The lowest band of a two-dimensional electron in a reversing magnetic field

H = −∂²/∂x² + (−i∂/∂y − A(x))² + V(x) acts in the continuum plane. The field B = A′ is −2 for x < 0, −1 for 0 < x < 1 and 1 for x > 1, and A(0) = 0. V is −0.5 for 0 < x < 1, and otherwise 0. Enclose E, the bottom of the spectrum.

Bounds are rounded outwards (lower ones down, upper ones up), and the least values of G and the parabolas' minima are rounded down. Gaps come from the printed numbers.

Here A = −2x, −x and x − 2 in turn. For ψ = e^(iky)f(x), the potential for f is (A − k)² + V, with lowest level E(k). The commutator of the two velocities gives H ≥ −B + V ≥ −1. Keeping some kinetic energy, H ≥ −0.9975∂²/∂x² − 0.05B + V, a potential with steps 0.1, −0.45 and −0.05 whose spectrum starts above −0.054.

From above, take f = 3 + 2x − x² on −1 < x < 3, and 0 elsewhere.
x | ∫f² | ∫f′² | ∫Af² | ∫A²f²
−1 to 0 | 53/15 | 28/3 | 29/15 | 172/105
0 to 1 | 203/15 | 4/3 | −221/30 | 533/105
1 to 3 | 256/15 | 32/3 | −32/5 | 192/35
The best k is ⟨A⟩ ≈ −0.3467, with energy 0.6250 + 0.3574 − 0.1202 − 0.1982 (the last from V), so E ≤ 0.664.

At k = −0.3, for any continuous F, expanding ∫(f′ + Ff)² ≥ 0 bounds E(k) by the least of G = F′ − F² + (A + 0.3)² + V.
x | F | G | least
below −0.5 | −0.9 + 1.6x | 0.88 + 1.68x + 1.44x² | 0.390
−0.5 to −0.25 | −0.92 + 1.56x | 0.8036 + 1.6704x + 1.5664x² | 0.360
−0.25 to 0 | −0.95 + 1.44x | 0.6275 + 1.536x + 1.9264x² | 0.363
0 to 0.25 | −0.95 + 1.68x | 0.3675 + 2.592x − 1.8224x² | 0.367
0.25 to 0.5 | −0.82 + 1.16x | 0.0776 + 1.3024x − 0.3456x² | 0.381
0.5 to 0.75 | −0.68 + 0.88x | 0.0076 + 0.5968x + 0.2256x² | 0.362
0.75 to 1 | −0.53 + 0.68x | −0.0109 + 0.1208x + 0.5376x² | 0.382
1 to 1.25 | −0.05 + 0.2x | 3.0875 − 3.38x + 0.96x² | 0.362
1.25 to 1.5 | −0.35 + 0.44x | 3.2075 − 3.092x + 0.8064x² | 0.383
1.5 to 1.75 | −0.53 + 0.56x | 3.1691 − 2.8064x + 0.6864x² | 0.360
1.75 to 2 | −0.74 + 0.68x | 3.0224 − 2.3936x + 0.5376x² | 0.385
2 to 2.25 | −0.82 + 0.72x | 2.9376 − 2.2192x + 0.4816x² | 0.382
2.25 to 2.5 | −0.82 + 0.72x | 2.9376 − 2.2192x + 0.4816x² | 0.381
above 2.5 | −1.27 + 0.9x | 2.1771 − 1.114x + 0.19x² | 0.544
So E(−0.3) ≥ 0.360, against an uncertified estimate of 0.491.

Outside −5 ≤ k ≤ 4, |A − k| ≥ 4 for 0 ≤ x ≤ 1. Any zero of A − k then has 2.5 magnetic lengths of uniform field on each side. Cut out with Neumann ends, that oscillator starts above 0.98|B|, and the potential is higher everywhere else, so E(k) ≥ 0.98. In between, E(k) − k² is a minimum of functions linear in k, so it's concave and lies above its chords. Fine step potentials bound E(k) at each node:
k | E(k) ≥ | parabola below E back to the last node (rounded) | its minimum
−5 | 20.017 | – | –
−1 | 0.839 | k² + 1.2055k + 1.0445 | 0.839 at −1
−0.4 | 0.494 | k² + 0.8250k + 0.6640 | 0.493 at −0.41
−0.3 | 0.490 | k² + 0.6600k + 0.5980 | 0.489 at −0.33
0 | 0.558 | k² + 0.5267k + 0.5580 | 0.488 at −0.26
0.3 | 0.712 | k² + 0.2133k + 0.5580 | 0.558 at 0
1 | 0.982 | k² − 0.9143k + 0.8963 | 0.687 at 0.46
1.7 | 0.999 | k² − 2.6757k + 2.6577 | 0.867 at 1.34
2.5 | 0.999 | k² − 4.2000k + 5.2490 | 0.839 at 2.10
3.2 | 0.999 | k² − 5.7000k + 8.9990 | 0.876 at 2.85
4 | 0.999 | k² − 7.2000k + 13.7990 | 0.839 at 3.60
The weakest stretch, −0.3 to 0, gives E ≥ 0.488.

Finite elements at k = −0.325 give E ≤ 0.49057. Adding nodes where the bound is weakest, with each E(k) bounded to five places:
nodes | weakest k | lower | gap/max abs(B) | seconds
2 | 0.56 | −11 | 5.7 | 0.8
4 | −0.41 | −1.1 | 0.80 | 1
7 | −0.36 | 0.429 | 0.031 | 2
11 | −0.26 | 0.48957 | 5.0e-4 | 3
13 | −0.32 | 0.49045 | 6.0e-5 | 4
With 13 nodes, the parabolas stay above the unrounded upper bound outside [−0.4, −0.3], so any minimizing k lies there.

At k = −0.325, ⟨x⟩ ≈ 1.06, ⟨(A − k)²⟩ ≈ 0.277 and E″ ≈ 1.4, and the regions hold 0.0871, 0.4075 and 0.5054 of the state (uncertified). The band dips at least 0.509 below the bulk Landau level 1.